Charge transfer with three strictly correlated electrons on 8 sites of a square lattice

A finite lattice model has three electrons, at most two per site. The sites are A (0,0), B (1,0), C (0,1), D (1,1), E (2,1), F (0,2), G (1,2), H (1,3):

  A B
  C D E
  F G
    H

The softened Coulomb pair energy 120/√(r² + 1) is rounded to w = 85, 69, 54, 49, 38, 36 at squared distances r² = 1, 2, 4, 5, 9, 10. A pair on one site has w = 120. For 0 ≤ x ≤ 0.7 the mean occupations are ρ = A 0.3, B x, C 0.7 − x, D x, E 0.5, F 0.7 − x, G 0.5, H 0.3. A plan is a mixture of configurations (lists of occupied sites) with these means, and V(x) is the least mean repulsion of any plan.

The pair energies are
    A   B   C   D   E   F   G   H
A 120  85  85  69  49  54  49  36
B     120  69  85  69  49  54  38
C         120  85  54  85  69  49
D             120  85  69  85  54
E                 120  49  69  49
F                     120  85  69
G                         120  85
H                             120

Lower bounds. For a potential u on the sites, let c be the least of repulsion minus summed u over the 112 configurations. Averaging over a plan gives V(x) ≥ c + Σ u_i ρ_i(x), a line of slope u_B + u_D − u_C − u_F. Each u below is optimal at the stated x, and a configuration that attains c is in brackets.
1. At x = 0, u = (0, 0, 51, 36, 0, 47, 51, 11) has c = 188 − 98 = 90 (AFG) and Σuρ = 97.4 − 62x, so V ≥ 187.4 − 62x.
2. At x = 0.7, u = (26, 51, 47, 83, 51, 22, 47, 0) has c = 203 − 160 = 43 (ADE) and Σuρ = 105.1 + 65x, so V ≥ 148.1 + 65x.
3. Lines 1 and 2 cross at x ≈ 0.31, where u = (4, 19, 33, 55, 19, 29, 40, 0) has c = 159 − 59 = 100 (ADH) and Σuρ = 74.1 + 12x, so V ≥ 174.1 + 12x.
4. Lines 1 and 3 cross at x ≈ 0.18, where u = (0, 0, 36, 40, 4, 36, 40, 0) has c = 152 − 40 = 112 (AEF) and Σuρ = 72.4 − 32x, so V ≥ 184.4 − 32x.
5. Lines 2 and 3 cross at x ≈ 0.49, where u = (5, 23, 30, 59, 23, 26, 44, 0) has c = 203 − 108 = 95 (ADG) and Σuρ = 74.2 + 26x, so V ≥ 169.2 + 26x.
6. Lines 3 and 4 cross at x ≈ 0.23, where u = (4, 4, 33, 40, 4, 29, 40, 0) has c = 159 − 44 = 115 (ADH) and Σuρ = 66.6 − 18x, so V ≥ 181.6 − 18x.
7. Lines 2 and 5 cross at x ≈ 0.54, where u = (22, 43, 47, 79, 43, 26, 47, 0) has c = 203 − 148 = 55 (ADG) and Σuρ = 102.7 + 49x, so V ≥ 157.7 + 49x.

Upper bounds. At both ends, and wherever the highest line changes, a plan attains it:
x = 0: 0.3 AFG + 0.3 CEH + 0.2 CEF + 0.2 CFG costs 0.3·188 + 0.3·152 + 0.2·188 + 0.2·239 = 187.4.
Lines 1 and 4, x = 3/30 = 0.1: 0.3 AFG + 0.2 CEF + 0.2 CEH + 0.1 BFG + 0.1 CDH + 0.1 CEG costs 0.3·188 + 0.2·188 + 0.2·152 + 0.1·188 + 0.1·188 + 0.1·192 = 181.2.
Lines 4 and 6, x = 2.8/14 = 0.2: 0.2 AEF + 0.2 BFG + 0.2 CDH + 0.2 CEG + 0.1 AFG + 0.1 CEH costs 0.2·152 + 0.2·188 + 0.2·188 + 0.2·192 + 0.1·188 + 0.1·152 = 178.
Lines 6 and 3, x = 7.5/30 = 0.25: 0.25 BFG + 0.25 CEG + 0.2 AEF + 0.15 CDH + 0.1 ADH + 0.05 CEH costs 0.25·188 + 0.25·192 + 0.2·152 + 0.15·188 + 0.1·159 + 0.05·152 = 177.1.
Lines 3 and 5, x = 4.9/14 = 0.35: 0.3 ADH + 0.3 CEG + 0.15 BEF + 0.15 BFG + 0.05 BCG + 0.05 DEF costs 0.3·159 + 0.3·192 + 0.15·167 + 0.15·188 + 0.05·192 + 0.05·203 = 178.3.
Lines 5 and 7, x = 11.5/23 = 0.5: 0.3 AEG + 0.3 BDH + 0.2 BCG + 0.2 DEF costs 0.3·167 + 0.3·177 + 0.2·192 + 0.2·203 = 182.2.
Lines 7 and 2, x = 9.6/16 = 0.6: 0.3 AEG + 0.3 BDH + 0.2 BDG + 0.1 BEF + 0.1 CDE costs 0.3·167 + 0.3·177 + 0.2·224 + 0.1·167 + 0.1·224 = 187.1.
x = 0.7: 0.3 BDH + 0.2 ADE + 0.2 BDG + 0.2 BEG + 0.1 AEG costs 0.3·177 + 0.2·203 + 0.2·224 + 0.2·192 + 0.1·167 = 193.6.
Mixing neighbouring plans attains it in between, so V is exact throughout. Its greatest sag below its end-to-end chord is 12.51, and relative to that the largest gap was 77% with 2 lines, 19% with 3, 16% with 4 and 7.5% with 5 or 6.

At a kink two potentials are optimal, so their difference stops a combination of counts n from fluctuating:
x | slope | in every optimal plan
0.1 | −62 → −32 | 15n(DE) + 11n(AB) − 4n(C) = 11, and also n(ABDE) = 1
0.2 | −32 → −18 | 4n(AB) − 3n(C) − 7n(F) = −3, and also n(CF) = 1
0.25 | −18 → 12 | n(BDE) = 1
0.35 | 12 → 26 | 7n(CF) + 4n(H) + 3n(A) = 7, and also n(ACF) = 1
0.5 | 26 → 49 | 20n(FH) + 17n(G) + 3n(AC) = 20, and also n(FGH) = 1
0.6 | 49 → 65 | 2n(BE) + n(AD) − n(F) = 3, and also n(ABDE) = 2
For any bias b between −62 and −32, V(x) − bx is least at x = 0.1.